CO¹²⁺ at a bond length of 0.09: a two-sided bound from Temple's inequality, with a James–Coolidge function

Electrons 1 and 2 move around two fixed nuclei on the z axis: A, of charge 8, at z = −0.045, and B, of charge 6, at z = 0.045. Electron 1's distances from them are a₁ and b₁, electron 2's are a₂ and b₂, u is the distance between the electrons, and ∇ acts on the coordinates of both. E is the ground-state energy. In atomic units, without the constant Coulomb energy between A and B,
  H = −∇²/2 + V, with V = −8/a₁ − 8/a₂ − 6/b₁ − 6/b₂ + 1/u.
The task is to bound E from both sides, without a basis set. Proved bounds are rounded outwards at each step, starting from unrounded values, and the window comes from the printed bounds.

Use the prolate spheroidal coordinates λ₁ = (a₁ + b₁)/0.09 and μ₁ = (a₁ − b₁)/0.09, let p₁ = λ₁² − μ₁², and likewise for electron 2, so that V = 1/u − 2800λ₁/(9p₁) − 2800λ₂/(9p₂) + 400μ₁/(9p₁) + 400μ₂/(9p₂). The ground state is unique and positive, so it is a function of λ₁, μ₁, λ₂, μ₂ and u that is symmetric in 1 and 2. With Δ = ∇²,
  |∇λ₁|² = 40000(λ₁² − 1)/(81p₁), |∇μ₁|² = 40000(1 − μ₁²)/(81p₁), |∇u|² = 2, Δλ₁ = 80000λ₁/(81p₁), Δμ₁ = −80000μ₁/(81p₁), Δu = 4/u,
  ∇λ₁·∇u = (λ₁(p₁ − λ₂² − μ₂² + 40000u²/81) + 2λ₂μ₁μ₂)/(2up₁),
  ∇μ₁·∇u = −(μ₁(−p₁ − λ₂² − μ₂² + 40000u²/81) + 2λ₁λ₂μ₂)/(2up₁),
and likewise with 1 and 2 exchanged. The other products of gradients are 0.

Let E₁ be the next level among states of this form. On these states (H − E)(H − E₁) ≥ 0, as no level lies between. For a trial state with mean ⟨H⟩ < E₁ and variance σ² = ⟨H²⟩ − ⟨H⟩², that gives
  ⟨H⟩ − σ²/(E₁ − ⟨H⟩) ≤ E ≤ ⟨H⟩ (Temple's inequality).
E₁ may be replaced by a proved lower bound that is still above ⟨H⟩, but not by a variational estimate, which is too high. So first bound E₁ from below.

Leaving out the repulsion can only lower each level, and leaves sums of two orbital energies. The two orbitals have opposite angular momenta about the axis, and a larger angular momentum costs more. The lowest such state of this form is 1σ², and every other is at least as high as 1σ2σ or 1π².

To bound the orbital energies from below, let T = (k² − ∇²)/2 for one electron, and let −U be its attraction to the nuclei. By the Birman–Schwinger principle, it has as many levels below −k²/2 as kT⁻¹U has eigenvalues above k. For one nucleus of charge Z, that operator's eigenvalues are Z/n, and its eigenfunctions are the Sturmians of shell n, which are hydrogen-like orbitals that all have the exponent k. Keep the shells n ≤ N on each nucleus, and raise its other eigenvalues to Z/(N + 1). The result is the constant 14/(N + 1) plus an operator of finite rank, whose eigenvalues come from the Sturmians' overlaps, such as (1 + kR) exp(−kR) for two 1s Sturmians a distance R apart. Solving for k, separately for each parity in x and y, gives these lower bounds:
  orbital | N = 1 | N = 2 | N = 3
  1σ | −83.21 | −81.92 | −81.67
  2σ | −28.17 | −26.07 | −25.89
  1π | −24.51 | −24.03 | −23.97
Those for N = 3 were verified in interval arithmetic. They give −107.56 for 1σ2σ and −47.94 for 1π², which proves E₁ ≥ −107.56.

Now take ψ = P exp(−S), with P a polynomial and S = α(λ₁ + λ₂) + β(μ₁ + μ₂). Then
  Hψ = (WP + ∇S·∇P − ΔP/2) exp(−S), with W = V + ΔS/2 − |∇S|²/2.
If every term of P has a factor 1 + u/2 or u², the pole 1/u cancels. The variance is the mean square of Hψ/ψ − ⟨H⟩, the deviation of the local energy. The tables of regions show where that is large, but do not steer the search. Each round screens the unused terms in a fixed list of 46, with rough integrals and exponents. It shortlists the three that look best and, at random, up to three that look poorer, optimizes these more accurately, and keeps whichever gives the least σ². From round 4 on, it also keeps the runner-up, not counting near-ties, if that cuts σ² by a further 12% or so. For each state that is kept, P is optimized again after S is rounded. These rounds are only computed, and the last state is then treated rigorously.

Start with S = 0.55(λ₁ + λ₂) + 0.1(μ₁ + μ₂) and P = 1 + u/2.
Then ⟨H⟩ ≈ −155.4 and σ² ≈ 200. Temple's correction is about 200/48 ≈ 4.2.

Round 1. Of five regions, which may overlap, these have the largest shares of the variance:
  region | probability | share of σ² | mean deviation there
  u < 0.1 | 15% | 32% | within ±0.5
  an electron within 0.03 of a nucleus | 7% | 54% | −16
  μ₁μ₂ > 0.4 | 10% | 23% | −13
With the parameters that minimize σ² for each shortlisted term:
  term | its coefficient | ⟨H⟩ | σ²
  (1 + u/2)(μ₁² + μ₂²) | 0.052 | −155.55 | 15.1
  (1 + u/2)(λ₁μ₂² + λ₂μ₁²) | 0.012 | −155.53 | 56.9
  u²(μ₁ + μ₂) | no gain (meaning under about 1%)
  (1 + u/2)(λ₁μ₁² + λ₂μ₂²) | 0.040 | −155.44 | 54.7
  μ₁μ₂(1 + u/2) | no gain
  (1 + u/2)(μ₁³ + μ₂³) | no gain
Keep (1 + u/2)(μ₁² + μ₂²). Rounded, S = 0.54(λ₁ + λ₂) + 0.09(μ₁ + μ₂) and P = (1 + u/2)(1 + 0.05(μ₁² + μ₂²)).
Then ⟨H⟩ ≈ −155.54 and σ² ≈ 16. Temple's correction is about 16/48 ≈ 0.33.

Round 2. Of five regions, which may overlap, these have the largest shares of the variance:
  region | probability | share of σ² | mean deviation there
  u < 0.1 | 14% | 32% | −4
  an electron over 0.2 from both nuclei | 25% | 30% | 2.6
  μ₁μ₂ > 0.4 | 11% | 19% | −3
With the parameters that minimize σ² for each shortlisted term:
  term | its coefficient | ⟨H⟩ | σ²
  u² | −0.83 | −155.61 | 6.36
  (1 + u/2)(λ₁²μ₁ + λ₂²μ₂) | no gain
  (1 + u/2)(λ₁ + λ₂) | 0.070 | −155.57 | 13.6
  (1 + u/2)(μ₁³ + μ₂³) | 0.0019 | −155.55 | 15.0
  u²(λ₁ + λ₂) | −0.066 | −155.60 | 9.72
  (1 + u/2)(λ₁² + λ₂²) | −0.0026 | −155.59 | 9.33
Keep u². Rounded, S = 0.535(λ₁ + λ₂) + 0.093(μ₁ + μ₂) and P = (1 + u/2)(1 + 0.053(μ₁² + μ₂²)) − 0.8u².
Then ⟨H⟩ ≈ −155.61 and σ² ≈ 6.4. Temple's correction is about 6.4/48 ≈ 0.13.

Round 3. Of five regions, which may overlap, these have the largest shares of the variance:
  region | probability | share of σ² | mean deviation there
  u < 0.1 | 15% | 29% | −1.3
  an electron within 0.03 of a nucleus | 7% | 31% | 1
  an electron over 0.2 from both nuclei | 24% | 28% | 1.3
With the parameters that minimize σ² for each shortlisted term:
  term | its coefficient | ⟨H⟩ | σ²
  u⁴(μ₁ + μ₂) | no gain
  u³ | 0.71 | −155.61 | 5.97
  (1 + u/2)(λ₁³ + λ₂³) | −0.000075 | −155.61 | 5.90
  (1 + u/2)(λ₁² + λ₂²) | −0.0015 | −155.62 | 4.75
Keep (1 + u/2)(λ₁² + λ₂²). Rounded, S = 0.53(λ₁ + λ₂) + 0.093(μ₁ + μ₂) and P = (1 + u/2)(1 + 0.053(μ₁² + μ₂²) − 0.0014(λ₁² + λ₂²)) − 0.7u².
Then ⟨H⟩ ≈ −155.62 and σ² ≈ 4.8. Temple's correction is about 4.8/48 ≈ 0.10.

Round 4. Of five regions, which may overlap, these have the largest shares of the variance:
  region | probability | share of σ² | mean deviation there
  u < 0.1 | 15% | 27% | −1.3
  an electron within 0.03 of a nucleus | 8% | 33% | 1.1
  an electron over 0.2 from both nuclei | 23% | 34% | −0.1
With the parameters that minimize σ² for each shortlisted term:
  term | its coefficient | ⟨H⟩ | σ²
  u²(λ₁² + λ₂²) | 0.0059 | −155.62 | 3.54
  (1 + u/2)(λ₁³ + λ₂³) | 0.00031 | −155.62 | 3.25
  u²(λ₁μ₁² + λ₂μ₂²) | no gain
  u³ | 1.2 | −155.62 | 3.65
Keep (1 + u/2)(λ₁³ + λ₂³). Rounded, S = 0.522(λ₁ + λ₂) + 0.093(μ₁ + μ₂) and P = (1 + u/2)(1 + 0.052(μ₁² + μ₂²) − 0.0044(λ₁² + λ₂²) + 0.0003(λ₁³ + λ₂³)) − 0.6u².
Then ⟨H⟩ ≈ −155.62 and σ² ≈ 3.3. Temple's correction is about 3.3/48 ≈ 0.069.

Round 5. Of five regions, which may overlap, these have the largest shares of the variance:
  region | probability | share of σ² | mean deviation there
  u < 0.1 | 15% | 31% | −1.4
  an electron within 0.03 of a nucleus | 8% | 38% | 0.4
  an electron over 0.2 from both nuclei | 23% | 33% | −0.1
With the parameters that minimize σ² for each shortlisted term:
  term | its coefficient | ⟨H⟩ | σ²
  u³(μ₁³ + μ₂³) | 0.048 | −155.62 | 3.20
  u³ | 0.92 | −155.63 | 2.58
  (1 + u/2)(λ₁μ₂² + λ₂μ₁²) | −0.0015 | −155.62 | 2.72
One more, within 2% of the best, is left out of the table.
The table's best two together give σ² ≈ 1.90.
Keep u³ and (1 + u/2)(λ₁μ₂² + λ₂μ₁²). Rounded, S = 0.519(λ₁ + λ₂) + 0.092(μ₁ + μ₂) and P = (1 + u/2)(1 + 0.058(μ₁² + μ₂²) − 0.0047(λ₁² + λ₂²) + 0.0003(λ₁³ + λ₂³) − 0.0017(λ₁μ₂² + λ₂μ₁²)) − u² + u³.
Then ⟨H⟩ ≈ −155.62 and σ² ≈ 1.9. Temple's correction is about 1.9/48 ≈ 0.040.

Round 6. With the parameters that minimize σ² for each shortlisted term:
  term | its coefficient | ⟨H⟩ | σ²
  (1 + u/2)(μ₁³ + μ₂³) | 0.0016 | −155.63 | 1.73
  u²(λ₁²μ₁ + λ₂²μ₂) | no gain
  u²(λ₁² + λ₂²) | −0.0038 | −155.63 | 1.77
  u⁴ | −1.9 | −155.63 | 1.66
  u²(λ₁²μ₂ + λ₂²μ₁) | no gain
  u³(μ₁³ + μ₂³) | 0.036 | −155.63 | 1.87
Keep u⁴. Rounded, S = 0.518(λ₁ + λ₂) + 0.092(μ₁ + μ₂) and P = (1 + u/2)(1 + 0.058(μ₁² + μ₂²) − 0.005(λ₁² + λ₂²) + 0.00031(λ₁³ + λ₂³) − 0.0018(λ₁μ₂² + λ₂μ₁²)) − 1.3u² + 2.5u³ − 1.9u⁴.
Then ⟨H⟩ ≈ −155.63 and σ² ≈ 1.7. Temple's correction is about 1.7/48 ≈ 0.035.

Round 7. Of five regions, which may overlap, these have the largest shares of the variance:
  region | probability | share of σ² | mean deviation there
  u < 0.1 | 15% | 25% | 0.2
  an electron within 0.03 of a nucleus | 8% | 29% | 0.2
  an electron over 0.2 from both nuclei | 22% | 33% | −0.7
With the parameters that minimize σ² for each shortlisted term:
  term | its coefficient | ⟨H⟩ | σ²
  u²(λ₁²μ₂ + λ₂²μ₁) | no gain
  u²(μ₁³ + μ₂³) | 0.019 | −155.63 | 1.61
  (1 + u/2)(μ₁³ + μ₂³) | 0.0017 | −155.63 | 1.50
  u²(μ₁² + μ₂²) | −0.046 | −155.63 | 1.61
  (1 + u/2)(μ₁ + μ₂) | −0.010 | −155.63 | 1.61
  u²(λ₁μ₂ + λ₂μ₁) | no gain
Keep (1 + u/2)(μ₁³ + μ₂³). Rounded, S = 0.518(λ₁ + λ₂) + 0.095(μ₁ + μ₂) and P = (1 + u/2)(1 + 0.058(μ₁² + μ₂²) − 0.005(λ₁² + λ₂²) + 0.00031(λ₁³ + λ₂³) − 0.0018(λ₁μ₂² + λ₂μ₁²) + 0.0017(μ₁³ + μ₂³)) − 1.3u² + 2.5u³ − 1.9u⁴.
Then ⟨H⟩ ≈ −155.63 and σ² ≈ 1.6. Temple's correction is about 1.6/48 ≈ 0.033.
In one more round, the best shortlisted term cuts σ² by less than 4%, so stop here.

For the last state kept, Neumann's expansion of 1/u reduces the integrals to one dimension, where they were enclosed in interval arithmetic. One term of (Hψ)² has a factor 1/u², which that expansion can't treat. It is the square of a vector's component along the line between the electrons, and where they are close it was bounded by the whole vector's square, which adds a little to the variance. The result is ⟨H⟩ ≈ −155.62539 and σ² ≤ 1.57. Temple's correction is at most 1.57/48.0 ≤ 0.0328, which proves −155.6582 ≤ E ≤ −155.6253, a window of 0.033.